Testing a 2-RDM bound against second-order perturbation theory: 6 electrons in 6 orbitals of cyanoacetylene with its C1–C2–C3 angle at 105°

Cyanoacetylene (C₃HN, SMILES C#CC#N, with its heavy atoms numbered from the left), with its C1–C2–C3 angle set to 105°. It lies in the xy plane. Bond lengths in Å: C1–C2 1.20; C3–N 1.15. We keep 6 electrons in 6 localized RHF/6-31G orbitals, and freeze the other 20. Filled in the mean field: 1 = πz(C3–N), 2 = π(C3–N), 3 = p(C1) + sp(C2). Empty: 4 = π*(C1–C2), 5 = πz*(C3–N), 6 = π*(C3–N).

H = Σ h_pq E_pq + ½ Σ (pq|rs)(E_pq E_rs − δ_qr E_ps), where E_pq = a_p†a_q + b_p†b_q, and a and b annihilate up and down electrons. Our bounds are for this finite model, defined by these rounded integrals, with h_pq = h_qp, (pq|rs) = (qp|rs) = (rs|pq) and all others zero. Repulsion integrals under 3 were replaced by their mean field. All energies are in millihartree.
h11 = −2439, h22 = −2428, h33 = −1933, h44 = −1491, h55 = −2069, h66 = −2044, h15 = −1, h23 = 88, h24 = −19, h26 = −22, h34 = 117, h36 = 116, h46 = −17
(11|11) = 513, (11|22) = 479, (11|33) = 243, (11|44) = 224, (11|55) = 523, (11|66) = 478, (22|22) = 533, (22|33) = 235, (22|44) = 217, (22|55) = 493, (22|66) = 519, (33|33) = 496, (33|44) = 443, (33|55) = 253, (33|66) = 281, (44|44) = 525, (44|55) = 236, (44|66) = 253, (55|55) = 555, (55|66) = 504, (66|66) = 542
(12|12) = 21, (15|15) = 156, (16|16) = 15, (23|23) = 7, (25|25) = 16, (26|26) = 153, (34|34) = 127, (36|36) = 30, (46|46) = 12, (56|56) = 21
(11|15) = −18, (11|23) = −4, (11|24) = 6, (11|26) = −17, (11|34) = −14, (11|36) = −47, (11|46) = 20, (22|15) = −40, (22|24) = 5, (22|26) = −46, (22|34) = −11, (22|36) = −57, (22|46) = 24, (33|15) = 48, (33|23) = −4, (33|26) = 53, (33|34) = −70, (33|36) = 60, (33|46) = −31, (44|15) = 45, (44|23) = −5, (44|26) = 48, (44|34) = 50, (44|36) = 45, (44|46) = −7, (55|15) = −30, (55|24) = 5, (55|26) = −28, (55|34) = −14, (55|36) = −49, (55|46) = 21, (66|15) = −5, (66|23) = −7, (66|24) = 7, (66|26) = −5, (66|34) = −24, (66|36) = −51, (66|46) = 21
(12|25) = −4, (12|35) = −4, (12|56) = 19, (13|16) = −3, (13|25) = −3, (15|23) = −24, (15|24) = 9, (15|26) = 124, (15|34) = −5, (15|36) = 6, (16|25) = 15, (23|24) = −3, (23|26) = −29, (23|34) = −3, (23|36) = 3, (24|26) = 11, (24|34) = 4, (24|36) = −3, (24|46) = 3, (26|34) = −6, (26|36) = 6, (34|36) = −24, (34|46) = 29, (35|56) = −4, (36|46) = −15

To see why a bound on the energy E of the lowest singlet is loose, we weaken the correlation. Let F = Σ ε_p n_p, where ε is the diagonal of the Fock matrix, and replace H by F + λ(H − F). Does the bound get the energy right to second order in λ, and which conditions make it do so? The variational 2-RDM (two-electron reduced density matrix) lower bound, or bootstrap, is a semidefinite program. Its unknowns are the one- and two-body moments (expectation values), and it minimizes ⟨H⟩ under conditions that the true state meets. The moments that it finds, the minimizer, need not be those of any state. They can be taken real, and averaged over spin rotations and the changes of orbitals' signs that leave H unchanged. We start with the sum rules ⟨N⟩ = 6, ⟨E_pq N⟩ = 6⟨E_pq⟩ and ⟨S²⟩ = 0, and with ⟨O†O⟩ ≥ 0 for every O that removes two electrons (the P condition), adds two (Q) or moves one (G). At each step we try further conditions, shortlist them by their results, and from that list keep the cheapest that gains at least half as much as the best, as λ → 0 when we aim at weak coupling and otherwise at λ = 1. But if we aim at weak coupling and some get the second order right, we keep the cheapest of those.

For orbital 1, say, α1 = a1†a1, β1 = b1†b1, α1′ = 1 − α1, n1 = E11, m1 = 2 − n1, and z1 projects on zero occupation. A configuration lists the number of electrons in each orbital. The upper bound comes from a trial state, here the lowest singlet eigenvector, at −8389.390. Its main configurations, with their weights rounded down, are 222000 90.2%, 220200 2.9%, 112011 2.1%, 022020 1.6%, 202002 1.5%, 221100 0.40%. Numbers are computed in floating point unless they are called proved. Proved bounds are rounded outwards. Unproved energies and gains can be off by 1 in their last digit, as we round them so that they add up. Working uses the printed numbers, an expectation value given without working uses the unrounded moments, and a 0 may be a small number rounded.

The ε_p = h_pp + Σ_i [2(pp|ii) − (pi|pi)], summed over filled i, are −503, −495, −488, 150, 297 and 314. The mean-field determinant has ⟨H⟩ = −8286.
Second-order perturbation theory lowers the energy by λ² times the sum over excitations of a squared matrix element divided by the rise in F. That is 4(124² − 124·15 + 15²)/1609 ≈ 34.16 for 12→56, 156²/1600 ≈ 15.21 for 11→55, 153²/1618 ≈ 14.47 for 22→66, 127²/1276 ≈ 12.64 for 33→44, 2·24²/1440 ≈ 0.80 for 33→46, 30²/1604 ≈ 0.56 for 33→66, 4·9²/1445 ≈ 0.22 for 12→45, 2·11²/1454 ≈ 0.17 for 22→46 and 0.61 for the rest, which add up to 78.84.

At λ = 1, ½ and ¼, the lowest singlet's energy less the determinant's, divided by λ², is −103.390, −87.968 and −82.980. The gaps that P, Q and G leave, divided by λ², are 3.867, 1.342 and 0.758. Their limit as λ → 0 comes from another semidefinite program, for the first- and second-order changes in the moments, and is 0.559. It isn't zero, so P, Q and G get even the second-order energy wrong.

Step 1. We aim at weak coupling, and look at λ = ¼, with the lowest eigenvector there as the trial state. We show a few of the moments, rounded, in units of 10⁻⁵. We mostly pick ones that differ a lot from the trial state's, or that a test below depends on.
moment | meaning | trial state | minimizer
z3 | orbital 3 empty | 84 | 87
m2m3 | holes in π(C3–N) times holes in orbital 3 | 1 | 129
m2n4 | holes in π(C3–N) times electrons in π*(C1–C2) | 4 | 125
n4n6 | electrons in π*(C1–C2) times electrons in π*(C3–N) | 6 | 139
E63² | a pair from orbital 3 to π*(C3–N) | −943 | −1434
E32E64 | electrons from π(C3–N) to orbital 3 and from π*(C1–C2) to π*(C3–N) | 26 | 105
E42E63 | electrons from π(C3–N) to π*(C1–C2) and from orbital 3 to π*(C3–N) | 56 | 1350
Against the trial state, the minimizer changes the terms of H that move no electrons by +0.059. Among the others, it saves most on moving a pair from orbital 3 to π*(C3–N) (−0.037), then two electrons from π(C3–N) and orbital 3 to π*(C1–C2) and π*(C3–N) (−0.023), then two electrons from πz(C3–N) and π(C3–N) to πz*(C3–N) and π*(C3–N) (−0.013).
With K = n4 + n5 + n6 electrons excited, ⟨K(K − 1)⟩/⟨K⟩ would be 1 for double excitations alone. It is 1.00 in the trial state and 1.54 in the minimizer, whose excitations come in larger bunches.

To leading order, a double excitation's probability is the square of its amplitude, the moment that moves two electrons from given filled to given empty spin orbitals. So the sum of those squares, divided by half the number of excited electrons, should be at most 1 to that order. It is 0.998 in the trial state and 1.040 in the minimizer, which gets more amplitude than it pays for in excited electrons.

To find the numbered tests, we scan thousands of simple inequalities at the minimizer, and pick a few that it breaks, favouring short ones with a large estimated gain.

Erdahl's T2 condition is ⟨O†O + OO†⟩ ≥ 0 for any sum O of products of a creator followed by two annihilators. The three-body terms cancel.
(1) This tests the amplitude for moving two electrons from π(C3–N) and π*(C1–C2) to orbital 3 and π*(C3–N) with the T2 operators u = b3†a3a4 and v = b2†a3a6, writing (u,v) for ⟨u†v + vu†⟩.
(u,u) = ⟨α3β3′α4 + α3′β3α4′⟩ = ⟨α3′ − α3′β3′ − α3′α4 + β3′α4⟩ = 88 − 87 − 85 + 85 = 1
(v,v) = ⟨β2′α3α6 + β2α3′α6′⟩ = ⟨α3′ − β2′α3′ + β2′α6 − α3′α6⟩ = 88 − 33 + 69 − 37 = 87
(u,v) = ⟨−a6†b3†b2a4⟩ = −27
For O = 5u + v, (O,O) = 25(1) + 87 + 10(−27) = −158, which is impossible. The trial state gives 121.

T1 is like T2, but for products of three annihilators. T2′ extends T2 by letting each of its two squares add its own single annihilators, on any of the same orbitals, to O. Braces limit O to some orbitals. Three sets in braces give the orbitals for each of O's three factors. Doublet or quartet limits O to that spin. We can ask that a few orbitals have a positive reduced density matrix, with only the electron numbers and spins that the other orbitals can complete. Its higher moments are new unknowns, shared with any other condition on those orbitals.
A condition's cost is its number of Lagrange multipliers: one for an equation or inequality, and r(r + 1)/2 for each spin block with r rows, which makes 2034 for P, Q and G.
Several candidates are chosen in advance, with each factor on all the filled or all the empty orbitals. They include two blocks of T2′ that we already expect, together, to get the second order right. To search for good orbitals for another condition, we estimate the gains of many choices at the λ that we look at, solve with up to three of the most promising, and list the best at that λ. Other candidates may just take the orbitals of a numbered test. In all we solve with 18 conditions, and list 12.
condition | cost | gap/λ² at 1 | at ½ | at ¼ | as λ → 0
(1) with any coefficients | 3 | 3.819 | 1.228 | 0.631 | 0.415
T1 on {1,2,3}{4,5,6}{4,5,6} | 423 | 3.361 | 0.981 | 0.426 | 0.200
T2 on {4,5,6}†{1,2,3}{1,2,3} | 423 | 3.867 | 1.342 | 0.758 | 0.559
T2′ on {1,2,3}†{4,5,6}{4,5,6} | 825 | 3.469 | 1.049 | 0.463 | 0.195
T2′ on {4,5,6}†{1,2,3}{1,2,3} | 825 | 2.972 | 0.685 | 0.220 | 0.002
density matrix of {2,3,4,6} | 860 | 2.689 | 0.644 | 0.205 | 0.070
T1 on {1,2,3,4,6} | 875 | 2.754 | 0.734 | 0.304 | 0.182
quartet T2 on {1,2,3,4,6} | 1275 | 2.963 | 0.738 | 0.249 | 0.092
T2′ on {2,3,4,6}†{4,6}{2,3,4} | 1588 | 3.101 | 0.845 | 0.339 | 0.151
T2′ on {1,2,3}†{4,5,6}{4,5,6} plus T2′ on {4,5,6}†{1,2,3}{1,2,3} | 1650 | 2.778 | 0.664 | 0.216 | 0.000
T2 on {4,5,6}†{1,2,3}{4,5,6} | 1863 | 3.393 | 0.977 | 0.415 | 0.203
doublet T1 | 2485 | 2.012 | 0.493 | 0.120 | 0.005
The cheapest that gets the second order right, to these digits, is T2′ on {1,2,3}†{4,5,6}{4,5,6} plus T2′ on {4,5,6}†{1,2,3}{1,2,3}. We keep T2′ on {1,2,3}†{4,5,6}{4,5,6} plus T2′ on {4,5,6}†{1,2,3}{1,2,3}.

Step 2. We aim at full strength, and look at λ = 1. The unit is now 10⁻⁴.
moment | meaning | trial state | minimizer
m1n5 | holes in πz(C3–N) times electrons in πz*(C3–N) | 970 | 1052
m3n6 | holes in orbital 3 times electrons in π*(C3–N) | 121 | 616
n4n6 | electrons in π*(C1–C2) times electrons in π*(C3–N) | 75 | 587
E63n4 | an electron from orbital 3 to π*(C3–N), times electrons in π*(C1–C2) | 16 | −42
E61E52 | electrons from πz(C3–N) to π*(C3–N) and from π(C3–N) to πz*(C3–N) | 599 | 703
Against the trial state, the minimizer changes the terms of H that move no electrons by +5.45. Among the others, it saves most on moving two electrons from πz(C3–N) and π(C3–N) to πz*(C3–N) and π*(C3–N) (−2.22), then a pair from π(C3–N) to π*(C3–N) (−1.92), then an electron from orbital 3 to π*(C3–N) (−1.83).
⟨K(K − 1)⟩/⟨K⟩ is 1.65, against 1.13 in the trial state.

(2) This tests the amplitude for moving an electron from orbital 3 to π*(C3–N) with the T2 operators u = b3†a3a4, v = b6†a3a4 and w = b4†a3a6.
(u,u) = ⟨α3β3′α4 + α3′β3α4′⟩ = ⟨α3′ − α3′β3′ − α3′α4 + β3′α4⟩ = 395 − 362 − 373 + 350 = 10
(v,v) = ⟨α3α4β6′ + α3′α4′β6⟩ = ⟨α4 − α3′α4 + α3′β6 − α4β6⟩ = 383 − 373 + 150 − 150 = 10
(w,w) = ⟨α3β4′α6 + α3′β4α6′⟩ = ⟨α6 + α3′β4 − α3′α6 − β4α6⟩ = 345 + 350 − 158 − 150 = 387
(u,v) = ⟨b6†b3α3′ − b6†b3α4⟩ = 23 − (−5) = 28
(u,w) = ⟨−a4†b4†b3a6⟩ = 31
(v,w) = ⟨−a6†b6†b4a4⟩ = −48
For O = 5u − 5v − w, (O,O) = 25(10) + 25(10) + 387 − 50(28) − 10(31) + 10(−48) = −1303, which is impossible. The trial state gives 503.

(3) X = α3′ + α5 + β5 − α1′ − β1′ takes integer values, so X(X − 1) ≥ 0.
⟨½X(X − 1)⟩ = ⟨α1′ + β1′ + α1′β1′ − α1′α3′ − β1′α3′ − α1′α5 − β1′α5 − α1′β5 − β1′β5 + α3′α5 + α3′β5 + α5β5⟩ = 322 + 322 + 206 − 32 − 34 − 313 − 214 − 214 − 313 + 13 + 15 + 204 = −38, which is impossible. The trial state gives 12.6. Mixing in 38/50.6 ≈ 75% of the trial state would repair it, so alone it can close at most that much of the gap.

We solve with 9 conditions, and list 8.
condition | cost | gap/λ² at 1 | at ½ | at ¼ | as λ → 0
(3) alone | 1 | 2.757 | 0.664 | 0.216 | 0.000
T2 on {3,4,6}†{3}{4,6} | 99 | 2.592 | 0.636 | 0.203 | 0.000
T1 on {1,2,3}{4,5,6}{4,5,6} | 423 | 2.552 | 0.602 | 0.181 | 0.000
T1 on {1,2,3}{1,2,3}{4,5,6} | 423 | 2.591 | 0.605 | 0.183 | 0.000
density matrix of {2,3,4,6} | 860 | 2.021 | 0.440 | 0.117 | 0.000
T2 on {4,5,6}†{1,2,3}{4,5,6} | 1863 | 2.634 | 0.613 | 0.183 | 0.000
doublet T1 | 2485 | 1.546 | 0.328 | 0.077 | 0.000
all of T1 | 2695 | 1.546 | 0.328 | 0.076 | 0.000
We keep the density matrix of {2,3,4,6}.

Step 3. We aim at full strength, and look at λ = 1.
moment | meaning | trial state | minimizer
m1n4 | holes in πz(C3–N) times electrons in π*(C1–C2) | 47 | 133
m1n5 | holes in πz(C3–N) times electrons in πz*(C3–N) | 970 | 1059
n4n5 | electrons in π*(C1–C2) times electrons in πz*(C3–N) | 47 | 133
E61E25 | electrons from πz(C3–N) to π*(C3–N) and from πz*(C3–N) to π(C3–N) | −22 | −74
E61E52 | electrons from πz(C3–N) to π*(C3–N) and from π(C3–N) to πz*(C3–N) | 599 | 715
Against the trial state, the minimizer changes the terms of H that move no electrons by +3.84. Among the others, it saves most on moving two electrons from πz(C3–N) and π(C3–N) to πz*(C3–N) and π*(C3–N) (−2.00), then a pair from π(C3–N) to π*(C3–N) (−1.72), then a pair from πz(C3–N) to πz*(C3–N) (−1.48).

(4) This tests the amplitude for moving two electrons from πz(C3–N) and πz*(C3–N) to π(C3–N) and π*(C3–N) with the T1 operators u = a1a5b5, v = b2a5a6 and w = a2b5a6.
(u,u) = ⟨α1α5β5 + α1′α5′β5′⟩ = ⟨α1′ − α1′α5 − α1′β5 + α5β5⟩ = 321 − 314 − 215 + 207 = −1, which is already impossible
(v,v) = ⟨β2α5α6 + β2′α5′α6′⟩ = ⟨β2′ − β2′α5 − β2′α6 + α5α6⟩ = 328 − 107 − 216 + 63 = 68
(w,w) = ⟨α2β5α6 + α2′β5′α6′⟩ = ⟨α2′ − α2′β5 − α2′α6 + β5α6⟩ = 328 − 107 − 312 + 104 = 13
(u,v) = ⟨−a6†b2†b5a1⟩ = 44
(u,w) = ⟨−a2†a6†a5a1⟩ = 8
(v,w) = ⟨−a2†b5†b2a5⟩ = 32
For O = 3u − 2v + w, (O,O) = 9(−1) + 4(68) + 13 − 12(44) + 6(8) − 4(32) = −332, which is impossible. The trial state gives 76.

We solve with 7 conditions, and list 6.
condition | cost | gap/λ² at 1 | at ½ | at ¼ | as λ → 0
T1 on {1,2,5,6} | 220 | 1.691 | 0.369 | 0.088 | 0.000
density matrix of {1,2,5,6} | 860 | 1.266 | 0.288 | 0.073 | 0.000
T2 on {4,5,6}†{1,2,3}{4,5,6} | 1863 | 1.838 | 0.378 | 0.088 | 0.000
T2 on {1,2,3}†{1,2,3}{4,5,6} | 1863 | 1.795 | 0.372 | 0.086 | 0.000
all of T1 | 2695 | 1.420 | 0.306 | 0.070 | 0.000
quartet T2 | 4095 | 1.440 | 0.306 | 0.070 | 0.000
We keep the density matrix of {1,2,5,6}.

Step 4. We aim at full strength, and look at λ = 1. The unit is now 10⁻⁵.
moment | meaning | trial state | minimizer
m1m3 | holes in πz(C3–N) times holes in orbital 3 | 476 | 2674
m1n5 | holes in πz(C3–N) times electrons in πz*(C3–N) | 9703 | 10022
m3n5 | holes in orbital 3 times electrons in πz*(C3–N) | 478 | 2676
E51E62 | electrons from πz(C3–N) to πz*(C3–N) and from π(C3–N) to π*(C3–N) | −28464 | −29199
E52E13 | electrons from π(C3–N) to πz*(C3–N) and from orbital 3 to πz(C3–N) | −6 | 662
Against the trial state, the minimizer changes the terms of H that move no electrons by +2.70. Among the others, it saves most on moving two electrons from πz(C3–N) and π(C3–N) to πz*(C3–N) and π*(C3–N) (−1.71), then a pair from πz(C3–N) to πz*(C3–N) (−0.64).
⟨K(K − 1)⟩/⟨K⟩ is 1.34, against 1.13 in the trial state.

(5) This tests the amplitude for moving a pair from πz(C3–N) to π(C3–N) with the T2 operators u = b2†a1a5, v = b1†a2a5 and w = b5†a3a5.
(u,u) = ⟨α1β2′α5 + α1′β2α5′⟩ = ⟨α1′ − α1′β2′ − α1′α5 + β2′α5⟩ = 3141 − 977 − 3035 + 942 = 71
(v,v) = ⟨β1′α2α5 + β1α2′α5′⟩ = ⟨α2′ − β1′α2′ + β1′α5 − α2′α5⟩ = 3167 − 977 + 1976 − 618 = 3548
(w,w) = ⟨α3α5β5′ + α3′α5′β5⟩ = ⟨α5 − α3′α5 + α3′β5 − α5β5⟩ = 3151 − 707 + 631 − 1939 = 1136
(u,v) = ⟨−a2†b2†b1a1⟩ = −477
(u,w) = ⟨−a1†b5†b2a3⟩ = −280
(v,w) = ⟨−a2†b5†b1a3⟩ = −229
For O = 5u + v + w, (O,O) = 25(71) + 3548 + 1136 + 10(−477) + 10(−280) + 2(−229) = −1569, which is impossible. The trial state gives 1574.

We solve with 8 conditions, and list 6.
condition | cost | gap/λ² at 1 | at ½ | at ¼ | as λ → 0
quartet T1 | 210 | 1.228 | 0.284 | 0.073 | 0.000
T2 on {1,2,5}†{5}{1,2,3} | 216 | 1.230 | 0.282 | 0.072 | 0.000
T1 on {1,2,3}{1,2,3}{4,5,6} | 423 | 1.261 | 0.286 | 0.073 | 0.000
T2 on {1,2,3}†{1,2,3}{4,5,6} | 1863 | 1.263 | 0.287 | 0.073 | 0.000
T2′ on {1,2,3,5,6}†{1,2,5}{1,2,3,5,6} | 7705 | 0.900 | 0.245 | 0.069 | 0.000
T2 on {1,2,3,5,6}†{1,2,3,5}{1,3,5,6} | 7945 | 1.015 | 0.257 | 0.068 | 0.000
We keep T2′ on {1,2,3,5,6}†{1,2,5}{1,2,3,5,6}.

At λ = 1 the gap is now 0.900, and the error in the second-order energy has gone from 0.559 to 0.000. Leaving out each addition in turn would lose 0.023, 0.738, 0.328 and 0.366 at λ = 1. For comparison, P, Q and G would leave 2.012 with all of T1 at a cost of 2695, or 0.744 with all of T2′ at a cost of 30201.

For the conditions that we kept, the Lagrange multipliers write H as a constant plus terms with nonnegative expectation values (a sum-of-squares certificate, too long to print). Rounding them and the trial state, checking in exact arithmetic and rounding the result outwards proves −8390.291 ≤ E ≤ −8389.390.
Evaluating the certificate in the trial state shows where the remaining gap is, rounded so as to add up: 0.005 in P, 0.001 in Q, 0.389 in G, 0.081 in T2′ on {1,2,3}†{4,5,6}{4,5,6} plus T2′ on {4,5,6}†{1,2,3}{1,2,3}, 0.063 in the density matrix of {2,3,4,6}, 0.194 in the density matrix of {1,2,5,6} and 0.167 in T2′ on {1,2,3,5,6}†{1,2,5}{1,2,3,5,6}.